Two electrons in an elliptic quantum dot in a magnetic field

Two electrons in a trap with frequencies 1 and 1.5, and a magnetic field of cyclotron frequency 0.5, have the relative Hamiltonian H = p² + ¼[1.0625x² + 2.3125y²] − 0.25L + λ/r on ℝ², in oscillator units, with λ = 2 and L the angular momentum. E₁ ≤ E₂ ≤ … are its singlet levels that are even under inversion.

Bounds, including ρ, are rounded outwards (lower ones down, upper ones up), and the starting bound on E₆ is lowered by a further 0.001. Gaps come from the printed numbers.

At λ = 0 the modes have frequencies ½[√(2.5² + 0.5²) ∓ √(0.5² + 0.5²)], so the levels 0.9212(i + ½) + 1.6283(j + ½), with i + j even, begin with 1.2748 at (0, 0), 3.1172 at (2, 0), 3.8243 at (1, 1), 4.5314 at (0, 2), 4.9596 at (4, 0) and 5.6667 at (3, 1). The tangent 2/r ≥ 3/1.71 − r²/1.71³ takes 0.799966 off each squared trap frequency, leaving modes 0.4092 and 1.3163. So E₁ ≥ 2.617 from 1.7544 + 0.5 × 0.4092 + 0.5 × 1.3163 and E₂ ≥ 3.435 from 1.7544 + 2.5 × 0.4092 + 0.5 × 1.3163.

Trial functions are rᵏ exp(ilθ) exp(−0.325r²), with θ the angle from the x axis and |l| ≤ k ≤ D, where the two lowest powers of l = 0 enter only as 1 + λr to keep ⟨H²⟩ finite. H sends rᵏ to (l² − k²)rᵏ⁻² + λrᵏ⁻¹ + (1.3k + 1.3 − 0.25l)rᵏ + (0.155625 − 0.3125 cos²θ)rᵏ⁺², and between l = −2, 0 and 2, cos²θ has diagonal 1/2, 1/2, 1/2 and couplings 1/4 and 1/4.

Levels rise with λ, and if Eₙ₊₁ ≥ ρ, a state with mean η < ρ and variance σ² proves Eₙ ≥ η − σ²/(ρ − η). So start from E₆ ≥ 5.665, and raise λ while the Ritz value of E₅ (D = 28) stays under that.
λ | Ritz values just below η | η − σ²/(ρ − η) | from here on
1.4 | 2.74, 3.94, 4.77, 5.41 | 5.6133 − (1.5×10⁻¹⁷)/(5.665 − 5.6133) | E₅ ≥ 5.613
1.7 | 2.98, 4.11, 4.94 | 5.5698 − (4.7×10⁻¹⁸)/(5.613 − 5.5698) | E₄ ≥ 5.569

At λ = 2, take ρ = 5.569. On the lowest three Ritz vectors, each negative eigenvalue μ of H − ρ against (H − ρ)² gives one of Lehmann's lower bounds ρ + 1/μ, from E₃ down. E₁'s gap is relative to its Coulomb shift 1.92.
D | functions | E₃ | E₂ | E₁ | σ² for E₁ | gap | time
4 | 12 | [4.97, 5.13] | [4.240, 4.288] | [3.1977, 3.1995] | 0.0037 | 0.094% | 10 ms
6 | 24 | [5.0991, 5.1078] | [4.2687, 4.2721] | [3.198671, 3.198727] | 0.00013 | 0.0029% | 20 ms
8 | 40 | [5.10687, 5.10721] | [4.27114, 4.27131] | [3.1987067, 3.1987085] | 3.9×10⁻⁶ | 9.4×10⁻⁵% | 20 ms
12 | 84 | [5.10718847, 5.10718884] | [4.27127121, 4.27127141] | [3.198707969, 3.198707971] | 2.6×10⁻⁹ | 1.0×10⁻⁷% | 40 ms
For E₁ alone, ρ = 3.435 would have served too. E₁'s trial state has weights 0.0002, 0.0195, 0.9082, 0.0698, 0.0022 in l = −4, −2, 0, 2, 4, and under 0.0001 in each other l.